Weighted clusters for the spin-1/2 XXZ model on the bilayer kagome lattice, J = (−1, −0.6), Δ = −4

Spins 1/2 sit on the infinite bilayer kagome lattice. Its 2D cell has six sites (A1 to A6), and A2(0,1) is A2 shifted by (0,1) cells. Each cell's 15 bonds form two symmetry classes:
class 1, J₁ = −1: A1–A2, A1–A2(0,1), A1–A3, A1–A3(−1,1), A2–A3, A2–A3(−1,0), A4–A5, A4–A5(−1,1), A4–A6, A4–A6(0,1), A5–A6, A5–A6(1,0) (in a layer, making separate nets)
class 2, J₂ = −0.6: A1–A4, A2–A6, A3–A5 (rungs, making dimers)
H = Σ J (SˣᵢSˣⱼ + SʸᵢSʸⱼ + Δ SᶻᵢSᶻⱼ) counts each bond once, with Δ = −4 and ħ = 1. Bound the ground-state energy per site, e.

Bounds are rounded outwards (lower ones down, upper ones up). Unless stated otherwise, gaps and percentages come from the printed numbers.

Let t₁, t₂ be the means of ⟨SˣSˣ + SʸSʸ⟩ over each class and z₁, z₂ those of ⟨SᶻSᶻ⟩ over each class. Then e = −2t₁ − 0.3 t₂ + 8z₁ + 1.2 z₂. One bond splits by its total Sᶻ, with levels −1.5, −0.5, 1 in class 1; −0.9, −0.3, 0.6 in class 2. Term by term, e ≥ −2 × 1.5 − (1/2) × 0.9 = −3.4500.

Any state bounds e from above. These repeat a unit along the given cell vectors, perhaps with commuting or disjoint gates on top, so that interval arithmetic can evaluate them on the infinite lattice.
optimized unit | repeated by | e ≤
six unentangled spins | (1,0) (0,1) | −0.9711
six spins with 15 commuting gates exp(−iθSᶻSᶻ), one a bond, in local axes | (1,0) (0,1) | −1.0868
one 16-site and one 2-site cluster | (1,1) (1,−2) | −1.0692
one 16-site and one 2-site cluster joined by two 4-site and two 3-site gates | (1,1) (1,−2) | −1.1499

For Anderson's cluster bound, spread one cell's total couplings, −12 for t₁, −1.8 for t₂, 48 for z₁ and 7.2 for z₂, over the matching terms in a cluster, to make an operator W. Averaged over its symmetry copies, ⟨W⟩ = 6e in the ground state, so e ≥ λ/6 for its lowest eigenvalue λ. The weights can be tuned, and other terms added with weights that cancel over equivalent places, since neither changes that average. These are six of 43 clusters tried with tuned weights, each the best trade-off of bound and simplicity in its size range, except V, picked as a weaker contrast:
I, A1 with four of its five neighbours: A1, A2, A3, A2(0,1), A4
II, A1 with its five neighbours: A1, A4, A2, A3, A2(0,1), A3(−1,1)
III, a class-1 triangle with six of its nine neighbours: A1, A2, A3, A4, A5, A1(1,−1), A3(−1,1), A2(1,0), A2(0,1)
IV, a class-1 triangle with its nine neighbours: A1, A2, A3, A4, A5, A6, A1(0,−1), A2(1,0), A2(0,1), A3(−1,0), A1(1,−1), A3(−1,1)
V, a class-1 hexagon with six of its twelve neighbours: A1, A3, A2(1,0), A1(1,0), A3(0,1), A2(0,1), A4, A5, A4(1,0), A5(0,1), A6(1,0), A6(0,1)
VI, a square with its ten neighbours: A1, A2, A6, A4, A3, A5, A3(−1,0), A5(−1,0), A3(−1,1), A5(−1,1), A1(0,−1), A2(0,1), A4(0,−1), A6(0,1)

The table has certified lower bounds on e, with the number of free weights in brackets. The gap is from a row's best bound to the best trial state's energy, relative to that energy's magnitude, 1.1499.
cluster | sites | bonds by class | equal weights | tuned weights | added pair terms | added four-site terms | gap | seconds
I | 5 | 4+1 | −1.7245 | −1.4151 (6) | −1.4049 (10) | −1.4018 (19) | 22% | 0.1
II | 6 | 6+1 | −1.5615 | −1.2939 (2) | none free | none free | 13% | 0.3
III | 9 | 10+2 | −1.5203 | −1.2731 (10) | −1.2689 (20) | not run | 10% | 0.5
IV | 12 | 15+3 | −1.4258 | −1.2645 (6) | −1.2635 (8) | not run | 9.9% | 2
V | 12 | 12+6 | −2.3987 | none free | none free | none free | 109% | 0.5
VI | 14 | 18+7 | −1.3593 | −1.2546 (14) | −1.2477 (30) | not run | 8.5% | 18
On VI, tuned weights close 50% of the gap from −1.3593 and added pair terms 3.3%. The 9 sites of III beat the 12 of V by 1.1298.

Number the sites of VI from 1 to 14. Each row's terms share its weight evenly.
for | terms | equal weight | mean in a ground state of that W | tuned weight
t₁ | 1–2, 3–4 | −4/3 | 0.204 | −3.72
t₁ | 1–5, 2–5, 3–6, 4–6 | −8/3 | 0.275 | −1.9
t₁ | 1–9, 2–7, 3–8, 4–10 | −8/3 | 0.211 | −3.69
t₁ | 1–12, 2–11, 3–13, 4–14 | −8/3 | 0.211 | −3.67
t₁ | 7–11, 8–13, 9–12, 10–14 | −8/3 | 0.347 | 0.98
t₂ | 1–4, 2–3 | −18/35 | 0.208 | −2.38
t₂ | 5–6 | −9/35 | 0.222 | 0.19
t₂ | 7–8, 9–10 | −18/35 | 0.208 | 0.19
t₂ | 11–13, 12–14 | −18/35 | 0.208 | 0.2
z₁ | 1–2, 3–4 | 16/3 | −0.036 | 8.85
z₁ | 1–5, 2–5, 3–6, 4–6 | 32/3 | −0.101 | 16.61
z₁ | 1–9, 2–7, 3–8, 4–10 | 32/3 | −0.044 | 7.96
z₁ | 1–12, 2–11, 3–13, 4–14 | 32/3 | −0.044 | 7.96
z₁ | 7–11, 8–13, 9–12, 10–14 | 32/3 | −0.158 | 6.62
z₂ | 1–4, 2–3 | 72/35 | −0.094 | 6.57
z₂ | 5–6 | 36/35 | −0.123 | 0.17
z₂ | 7–8, 9–10 | 72/35 | −0.124 | 0.23
z₂ | 11–13, 12–14 | 72/35 | −0.124 | 0.23
Equal weights let z₁ be −0.158 on 7–11 but −0.036 on the equivalent 1–2. Tuning gives these two terms the weights 1.7 and 4.4, and both means become −0.078 in a mixture of the tuned W's lowest states. For total Sᶻ = 0, 1, 2, 3, 4, W's lowest levels are −7.5277, −7.4416, −7.2009, −6.8154, −5.2295, and no other sector goes below the least of them. With these rounded weights, interval Cholesky factorization proves W ≥ −7.5278, so e ≥ −1.2547. The table's −1.2546 comes from a separate certificate, with the weights tuned to seven decimals.

That optimum still tells apart operators that the lattice makes equivalent. Added terms equalize the sets (a), (b) and (c) in turn, each the best of up to four tried, using three of the 16 further free weights.
set | added terms | mean just before its turn | weight
(a) | SˣSˣ + SʸSʸ on 1–8, 2–10, 3–9, 4–7 | 0.099 | −0.39
(a) | SˣSˣ + SʸSʸ on 5–13, 5–14, 6–11, 6–12 | 0.134 | 0.39
(b) | SˣSˣ + SʸSʸ on 1–13, 2–14, 3–12, 4–11 | 0.094 | −0.48
(b) | SˣSˣ + SʸSʸ on 5–8, 5–10, 6–7, 6–9 | 0.135 | 0.48
(c) | SˣSˣ + SʸSʸ on 1–7, 2–9, 3–10, 4–8 | 0.123 | −0.44
(c) | SˣSˣ + SʸSʸ on 5–11, 5–12, 6–13, 6–14 | 0.144 | 0.44
The 18 earlier weights are now −3.77, −2.03, −3.3, −3.83, 0.93, −1.98, −0.09, 0.09, 0.18, 8.36, 15.77, 8.68, 8.19, 7, 7.29, −0.46, 0.25, 0.12. With this rounding, W ≥ −7.5080, so e ≥ −1.2514, a gain of 0.0033. With unrounded weights, the three steps bring 34.2%, 43.3% and 22.5% of the gain. The table's −1.2477 comes from a separate certificate, with all 30 free weights tuned to seven decimals.

The best lower bound is the table's entry for VI with added pair terms, whose certificate isn't printed. So −1.2477 ≤ e ≤ −1.1499, which is 0.1788 to 0.2766 below the unentangled state's −0.9711.
uncertified mean | optimum of cluster VI | best trial state | difference × coefficient in e
t₁ | 0.2015 | 0.1697 | 0.0636
t₂ | 0.1877 | 0.1678 | 0.0060
z₁ | −0.0785 | −0.0751 | 0.0272
z₂ | −0.1336 | −0.1329 | 0.0008
The last column adds up to 0.0976, which differs from cluster VI's gap of 0.0978 owing to rounding.

Retuning cluster IV, without added terms, at other values of Δ gives these bounds, beside its uncertified means:
Δ | e ≥ | t₁ | t₂ | z₁ | z₂
−7 | −1.9009 | 0.14 | 0.24 | −0.08 | −0.20
−6 | −1.6812 | 0.16 | 0.23 | −0.08 | −0.18
−5 | −1.4681 | 0.18 | 0.23 | −0.08 | −0.16
−3 | −1.0745 | 0.23 | 0.22 | −0.07 | −0.11
−2 | −0.9037 | 0.26 | 0.23 | −0.07 | −0.07
0 | −0.6481 | 0.29 | 0.25 | −0.04 | −0.02
Used as a trial state at another Δ, the original ground state has energy e + (−2z₁ − 0.3 z₂)(Δ + 4), which can't be below that row's bound. Since e ≤ −1.1499, Δ = 0 gives 2z₁ + 0.3 z₂ ≤ (−0.6481 + 1.1499)/(−4) ≤ −0.125 and Δ = −7 gives 2z₁ + 0.3 z₂ ≥ (−1.9009 + 1.1499)/3 ≥ −0.251.